Certifying the spin gap of 1,5-naphthyridine in the Pariser–Parr–Pople model

The molecule is C₈H₆N₂, with the SMILES c1cnc2cccnc2c1. Its 10 heavy atoms, numbered in that order, have one π orbital each, and the 11 bonds are 1–2–…–10, 1–10 and 4–9. The Hamiltonian is H = −t Σ hᵢⱼ + Σ εᵢnᵢ + U Σ nᵢ↑nᵢ↓ + Σ Vᵢⱼ(nᵢ − 1)(nⱼ − 1), where hᵢⱼ = Σσ (c†ᵢσ cⱼσ + h.c.) hops along a bond. Here t = 2.4 eV and U = 11.13 eV. The site energy εᵢ is −2 eV on nitrogens 3 and 8, and 0 elsewhere. The geometry is idealized as flat, with bonds of 1.4 Å and regular rings. The last sum has each pair of atoms once. At r Å apart, Vᵢⱼ is the Mataga–Nishimoto form U/(1 + Ur/14.4) rounded to 0.01 eV, which at the shortest distances gives 5.35 eV at 1.40 Å, 3.87 eV at 2.425 Å and 3.52 eV at 2.80 Å.

For 10 π electrons in this finite lattice model, E(S) is the lowest energy with total spin S. Which spin lies lowest, and by how much?

Bounds are rounded outwards (lower ones down, upper ones up). Gaps and percentages come from the rounded numbers.

The Hückel levels are −6.013, −4.570, −3.528, −2.400, −2.248, 0.850, 2.400, 2.504, 3.757 and 5.248 eV, so 10 free electrons close a shell below a gap of 3.098 eV. Atom by atom, the frontier orbitals are (0.28, −0.16, −0.44, 0.12, 0.43, 0.28, −0.16, −0.44, 0.12, 0.43) at −2.248 eV and (0.25, 0.34, −0.37, 0.09, 0.43, −0.25, −0.34, 0.37, −0.09, −0.43) at 0.850 eV. The table has the first four of the six possible spins.

S | multiplets | free electrons | E(S) ≤ (Lanczos vector)
0 | 19,404 | −37.52 | −24.586
1 | 29,700 | −34.42 | −22.513
2 | 12,375 | −29.62 | −19.165
3 | 1,925 | −23.59 | −15.089

The trial states suggest Δ = E(1) − E(0) ≈ 2.073 eV, but a positive lower bound on Δ needs a lower bound on E(1) above −24.586 eV. We minimize ⟨H⟩ over moments for which ⟨A†B⟩ is a positive semidefinite matrix, and verify the dual solution in interval arithmetic. The sector enters as ⟨A†Z⟩ = 0 for Z = Σnᵢ − 10 and the total Sᶻ − S and S⁺, which annihilate a multiplet's top state. Moments are averaged over the symmetry (1↔6, 2↔7, 3↔8, 4↔9, 5↔10). Rung 0 draws A and B from 1, cᵢσ, nᵢ, nᵢ↑nᵢ↓, cᵢ↑cᵢ↓ and the spins Sᵢ, and each later rung adds a family, all together with adjoints, spin-rotated images and i ↔ j.

rung | added | moments | seconds | E(0) ≥ | E(1) ≥ | Δ ≥ | Δ ≤
0 | – | 180 and 325 | 0.2 | −36.840 | −33.874 | −9.288 | 14.327
1 | nᵢ↓cᵢ↑ on the 10 atoms | 250 and 465 | 0.3 | −27.935 | −26.140 | −1.554 | 5.422
2 | c†ᵢσ cⱼσ′ and cᵢσ cⱼσ′ on the 11 bonds | 585 and 1355 | 4.2 | −26.253 | −24.431 | 0.155 | 3.740
3 | Sᶻᵢcⱼ↑ + S⁻ᵢcⱼ↓ on the 11 bonds | 848 and 1881 | 6.0 | −25.572 | −23.826 | 0.760 | 3.059
4 | nᵢcⱼ↑ on the 11 bonds | 1282 and 2763 | 18 | −25.343 | −23.536 | 1.050 | 2.830
5 | c†ⱼ↓cᵢ↑cᵢ↓ on the 11 bonds | 1880 and 3959 | 40 | −25.232 | −23.426 | 1.160 | 2.719

Rung 2 is the first to prove Δ > 0, and the last bracket is 75% as wide as the expected gap. For the other spins, rung 1 without the condition on S⁺ gives E(S) ≥ −22.551 eV for all S ≥ 2. So the ground state is a singlet, and these bounds put every other spin at least 1.160 eV higher. The differences of each rung's two lower bounds, 1.795, 1.822, 1.746, 1.807 and 1.806 eV from rung 1 on, are only estimates. At rung 3, a rotation-invariant mixture with only ⟨S²⟩ ≥ 2 has 848 moments and gives E(1) ≥ −25.561 eV, a loss of 1.735 eV. Keeping Sᶻ = 1 but dropping the condition on S⁺ gives −23.828 eV, a loss of 0.002 eV.

Some uncertified moments at rung 5, beside the symmetry-averaged trial states', are:

moment | S = 0, optimum | S = 0, trial | S = 1, optimum | S = 1, trial
⟨Sᶻ₁⟩ | 0.000 | 0.000 | 0.083 | 0.062
⟨Sᶻ₂⟩ | 0.000 | 0.000 | 0.083 | 0.063
⟨Sᶻ₃⟩ | 0.000 | 0.000 | 0.150 | 0.189
⟨Sᶻ₄⟩ | 0.000 | 0.000 | 0.025 | −0.015
⟨Sᶻ₅⟩ | 0.000 | 0.000 | 0.160 | 0.202
⟨h₁₂⟩ | 1.121 | 1.087 | 1.191 | 1.308
⟨h₁,₁₀⟩ | 1.289 | 1.344 | 0.993 | 0.902
⟨h₂₃⟩ | 1.283 | 1.337 | 0.999 | 0.912
⟨h₃₄⟩ | 1.033 | 0.992 | 1.022 | 1.027
⟨h₄₅⟩ | 1.034 | 0.995 | 1.010 | 1.002
⟨h₄₉⟩ | 0.975 | 1.048 | 0.876 | 0.910
electrons per orbital at −3.528 | 1.921 | 1.911 | 1.876 | 1.854
electrons per orbital at −2.400 | 1.855 | 1.889 | 1.687 | 1.816
electrons per orbital at −2.248 | 1.780 | 1.834 | 1.286 | 1.166
electrons per orbital at 0.850 | 0.232 | 0.171 | 0.779 | 0.847